Three proposed lower bounds for three attracting masses, 1, 3 and 9

In the 3D continuum (ħ = 1), three particles with masses 1, 3 and 9 have
H = p₁²/2 + p₂²/6 + p₃²/18 − 5/r₁₂ − 5/r₁₃ − 3/r₂₃.
E is the bottom of the spectrum at zero total momentum.
Test these claims.
(a) The local energy of exp(−15r₁₂/8 − 9r₁₃/4 − 27r₂₃/8) is at least its value for a large triangle, where the 1/r terms vanish and no cosine exceeds 1: E ≥ (−75/8 − 45/4 − 81/8 − 135/8 − 135/16 − 27/8)/4.
(b) The local energy of exp(−15r₁₂/4 − 9r₁₃/2 − 27r₂₃/4) is −123/4 − (135/8)·cos θ₁ − (135/16)·cos θ₂ − (27/8)·cos θ₃, with θᵢ the angle at i. A triangle's cosines sum to at most 3/2, at 60°, so E ≥ −123/4 − (135/8 + 135/16 + 27/8)/2.
(c) Replace each −g/r by its tangent in r², −3g/(2d) + gr²/(2d³), with g/d³ = 10mᵢmⱼ. All six modes then have frequency √130, so E ≥ 3√130 − 1.5·(750^(1/3) + 2250^(1/3) + 2430^(1/3)).

Final and intermediate bounds are rounded outwards (lower ones down, upper ones up) unless marked otherwise, with their coefficients rounded in the safe direction. The gap comes from the printed bounds.

1. A trial state. Any state's mean energy bounds E from above. Put r₁₂ = x + y, r₁₃ = x + z, r₂₃ = y + z, with volume r₁₂r₁₃r₂₃ dx dy dz. For the weight exp(−αx − βy − γz), let Π = αβγ. In units of 1/Π³, the overlap (the integral of 1) is 2(α + β + γ)(αβ + αγ + βγ) − 4Π, and the integral of 1/r₁₂ is 2α²β² + (α + β + γ)Π. By parts, ψ = e^(−F) has ⟨p²⟩ = ⟨∇²F⟩/2. Take ψ = exp(−r₁₂ − 3r₁₃/2 − 5r₂₃/2).
ψ² has (α, β, γ) = (5, 7, 8), Π = 280 and overlap 2·20·131 − 4·280 = 4120. 1/r₁₂ gives 2·35² + 5600 = 8050, 1/r₁₃ gives 2·40² + 5600 = 8800 and 1/r₂₃ gives 2·56² + 5600 = 11872.
Then p₁² gives 8050 + (3/2)·8800 = 21250, p₂² gives 8050 + (5/2)·11872 = 37730 and p₃² gives (3/2)·8800 + (5/2)·11872 = 42880. The kinetic energy is (1/2)·21250 + (1/6)·37730 + (1/18)·42880 = 173660/9 and the net attraction is 5·8050 + 5·8800 + 3·11872 = 119866.
Multiplying the exponents by λ gives ⟨H⟩ ≤ 4.6834λ² − 29.093λ. At λ ≈ 3.106, E ≤ −29.093²/(4·4.6834) ≤ −45.18.

2. A bound that holds. Each of these momenta is conjugate to its pair's separation, and is squared using p₁ + p₂ + p₃ = 0:
k₁₂ = 2p₁/3 − p₂/3, k₁₂² = 2p₁²/3 + p₂²/3 − 2p₃²/9
k₁₃ = 0.8p₁ − p₃/5, k₁₃² = 0.8p₁² − 0.16p₂² + p₃²/5
k₂₃ = 0.6p₂ − 0.4p₃, k₂₃² = −0.24p₁² + 0.6p₂² + 0.4p₃²
The kinetic energy is at least 0.375k₁₂² + 0.362k₁₃² + 0.165k₂₃², term by term:
p₁²: (2/3)·0.375 + 0.8·0.362 − 0.24·0.165 = 1/2
p₂²: (1/3)·0.375 − 0.16·0.362 + 0.6·0.165 ≤ 1/6
p₃²: −(2/9)·0.375 + 0.2·0.362 + 0.4·0.165 ≤ 1/18
As ak² − g/r ≥ −g²/(4a), E ≥ −(25/0.375 + 25/0.362 + 9/0.165)/4 ≥ −47.57.

3. The claims.
(a) comes to −14.86 (rounded down), and is false: the trial state lies at least 30.32 below it. Those exponents are half the cusp values, so −5/(2r₁₂) − 5/(2r₁₃) − 3/(2r₂₃) is left over and the local energy has no lower bound.
(b) comes to −45.10 (rounded down), and is false: the trial state lies at least 0.08 below it. With unequal weights the equilateral triangle isn't the worst: the cosine terms reach 135/8 + 135/16 − 27/8 ≈ 21.94, not 14.34.
(c) comes to −19.25 (rounded down), and is false: the trial state lies at least 25.93 below it. −1/r is concave in r², so its tangents lie above it, and the number is an upper bound.

Result: −47.57 ≤ E ≤ −45.18. The gap is 5.3% of the trial state's total binding, 45.18.